Two spin-½ fermions in a triple well, in one dimension

Two spin-½ fermions (ħ = m = 1) move in the continuum on the whole line, in the potential v(x) = −2 exp(−(x + 2.75)²) − 3 exp(−(x − 0.25)²) − 2 exp(−(x − 2.75)²). They have the Gaussian repulsion w(r) = 0.5 exp(−r²). E is the lowest singlet, and E′ the lowest triplet.

Bounds, including those on v, orbital energies and Onsager's cost, are rounded outwards (lower ones down, upper ones up). Tabulated gaps and the percentage recovered come from the printed numbers.

Cutting the line at ±8 with Neumann conditions can only lower E, and v ≥ −0.001 outside. With one or two particles out there, their repulsion dropped and the rest bounded as below, the energy is at least −2.017 − 0.001 = −2.018 or −2 × 0.001 = −0.002. So a lower bound for |x| < 8 holds on the whole line, up to −2.018.

Inside the cuts, orbitals 1 to 5 have energies of at least −2.017, −1.254, −1.188, −0.435, −0.042. Dropping w gives E ≥ −2 × 2.017 = −4.034.

Onsager: w is positive definite, so the two particles with countercharges 0, 1.3 and 0.2 at −2.75, 0.25 and 2.75 have energy ≥ 0, self-terms included. In place of their repulsion, v gains 1.3w(|x − 0.25|) + 0.2w(|x − 2.75|), at a cost of ½(2 + 0² + 1.3² + 0.2²)w(0) + 0.26w(2.5) ≤ 0.933. The new levels inside the cuts give E ≥ −2 × 1.541 − 0.933 = −4.015, recovering 6% of w's effect (about 0.302).

A preliminary trial state gives E ≤ −3.73. Bazley's inequality w ≥ P[P(w + c)⁻¹P]⁻¹P − c holds for any projection P and shift c > 0. If P keeps the orbital products with energy under the cutoff −3.73 + c, all others stay at or above −3.73, and a finite matrix gives the bound. For the orbitals (1,1) alone, ⟨w⟩ ≈ 0.317 would become 1/1.774 − 0.3 ≈ 0.264 at c = 0.3. The cutoff −3.43 keeps one singlet and gives −3.770. The best trial state's main configurations in the first eight orbitals have these uncertified weights.
orbitals | energy | in that matrix's lowest state | in the best trial state
(1,1) | −2 × 2.017 = −4.034 | 1.0000 | 0.9818
(1,3) | −2.017 − 1.188 = −3.205 | left out | 0.0104
(1,2) | −2.017 − 1.254 = −3.271 | left out | 0.0051
(1,5) | −2.017 − 0.042 = −2.059 | left out | 0.0005
(4,4) | −2 × 0.435 = −0.870 | left out | 0.0004
(2,2) | −2 × 1.254 = −2.508 | left out | 0.0003
(2,4) | −1.254 − 0.435 = −1.689 | left out | 0.0003
all others | – | under 0.0005 | 0.0012

Rayleigh–Ritz with walls at ±8 gives upper bounds, and gaps are relative to w's effect, 0.302.
c | cutoff | Neumann states | lower | upper | gap | time
0.3 | −3.43 | 1 | −3.770 | −3.715 | 18% | 30 ms
1 | −2.73 | 3 | −3.742 | −3.725 | 5.6% | 30 ms
2 | −1.73 | 10 | −3.7344 | −3.7269 | 2.5% | 30 ms
3 | −0.73 | 25 | −3.7326 | −3.7299 | 0.89% | 40 ms
5 | 1.27 | 67 | −3.73179 | −3.73113 | 0.22% | 40 ms
10 | 6.27 | 177 | −3.731627 | −3.731592 | 0.012% | 70 ms
30 | 26.27 | 598 | −3.7316215 | −3.7316201 | 0.00046% | 0.49 s
At the fixed cutoff 6.27, c = 0.5 gives −3.7321347, c = 5 gives −3.7316597, c = 10 gives −3.7316269 and c = 11 gives only the omitted states' 6.27 − 11 = −4.73. Altogether −3.7316215 ≤ E ≤ −3.7316201. Even without w, the enclosures of the orbital energies would leave a gap of 6.6×10⁻⁷.

The same method encloses the other state.
state | bound without w (inside the cuts) | main orbitals and weight | lower | upper | minus E
lowest triplet | −3.271 | (1,2), 98% | −3.2458043 | −3.2457969 | [0.4858158, 0.4858246]

Other repulsions give:
w | E | E′ − E
0.05 exp(−r²) | [−4.00152, −4.00151] | [0.73451, 0.73453]
0.125 exp(−r²) | [−3.95465, −3.95464] | [0.69151, 0.69153]
0.25 exp(−r²) | [−3.87803, −3.87802] | [0.62103, 0.62105]
0.75 exp(−r²) | [−3.59751, −3.59750] | [0.36148, 0.36150]